Two bosons in a one-dimensional trap with a point barrier

Two identical bosons A of mass 1 move on a continuous line, each in a harmonic trap with ħ = ω = 1, at whose centre sits a fixed point barrier B. Pairs repel by gδ(x − x′), with g(AA) = 10 and g(AB) = 3. E is the lowest level of even parity.

Bounds are rounded outwards (lower ones down, upper ones up). Gaps come from the printed numbers.

In mass-scaled coordinates this is a plane oscillator, where a pair of reduced mass μ makes a δ line of strength γ = g√μ: 10√(1/2) = 7.0711 for AA and 3√1 = 3.0000 for AB. Each ordering fills a wedge of angle φ, with cos²φ = (1/2) × 1/1² = 1/2 (45.00°) for AAB and φ = 90° for ABA. Free levels are 1, 3, 3, 5, 5, 5, 7, 7, …, and hard cores on all three pairs give 1 + 180°/90.00° in ABA, so 1 ≤ E ≤ 3.

In the free state with (0, 0) quanta along and across AA, √π V = 7.0711 + 2 × 3.0000 ≈ 13.071, so first order estimates 1 + 13.071/√π = 8.375, beyond even the hard-core value.

Weinstein weakens each line by letting it act on only n Hermite modes. With G their free resolvent, each negative eigenvalue of 1/γ + G(ε) is a level lifted above ε. Take ε = 2.31 and the mode exp(−x²/2), which leaves 1.81 for the motion across. On one line G = Γ(−0.655)/2Γ(−0.155) = 0.2737. Between lines √π G = Σⱼ C(2j, j) 4⁻ʲ cos²ʲφ/(2j + 1 − ε):
AA and AB: −1/1.31 + (1/4)/0.69 + (3/32)/2.69 + (5/128)/4.69 + (35/2048)/6.69 + …, so the whole series gives G = −0.1997
AB and the other AB: −1/1.31, so G = −0.4307.
On AA and the normalized sum of the AB modes (whose coupling to AA gains √2), 1/γ + G = [[0.1414 + 0.2737, −0.2824], [−0.2824, 0.3333 + 0.2737 − 0.4307]], with eigenvalues −0.011 and 0.602. Of one free level under 2.31, none can stay, so E ≥ 2.31. At 2.36, [[0.465, −0.237], [−0.237, 0.242]] lifts zero of one, too few.

Rayleigh–Ritz with polynomials in each wedge's polar coordinates gives upper bounds. Gaps are relative to the shift from 1, about 1.66.
n | trial functions | lower | upper | gap | time
1 | 6 | 2.31 | 2.83 | 31% | 70 ms
2 | 15 | 2.636 | 2.666 | 1.8% | 80 ms
4 | 45 | 2.6599 | 2.6646 | 0.28% | 0.097 s
8 | 91 | 2.6634 | 2.6646 | 0.072% | 0.15 s
16 | 191 | 2.66421 | 2.66453 | 0.019% | 0.29 s
32 | 305 | 2.664427 | 2.664524 | 0.0058% | 0.67 s
So 2.664427 ≤ E ≤ 2.664524. Eight modes give 2.376 without AA (whose trial ⟨V⟩ is 0.022) and 1.850 without AB (whose trial ⟨V⟩ is 0.275).

The same methods enclose the other low levels of this symmetry.
level | free | bounds (lower at n = 8) | all cores hard
second | 3 | [4.26947, 4.26978] | 1 + 180°/45.00° ≈ 5.000 in AAB
third | 3 | [4.6088, 4.6123] | 3 + 180°/90.00° ≈ 5.000 in ABA
fourth | 5 | [6.17744, 6.17828] | 3 + 180°/45.00° ≈ 7.000 in AAB
fifth | 5 | [6.4997, 6.5008] | 5 + 180°/90.00° ≈ 7.000 in ABA
sixth | 5 | [6.5691, 6.5754] | 1 + 540°/90.00° ≈ 7.000 in ABA

Scaling all couplings:
g(AA), g(AB) | lower at n = 16 | upper
1, 0.3 | 1.574805 | 1.574860
5, 1.5 | 2.40280 | 2.40314
20, 6 | 2.82208 | 2.82233
100, 30 | 2.96265 | 2.96282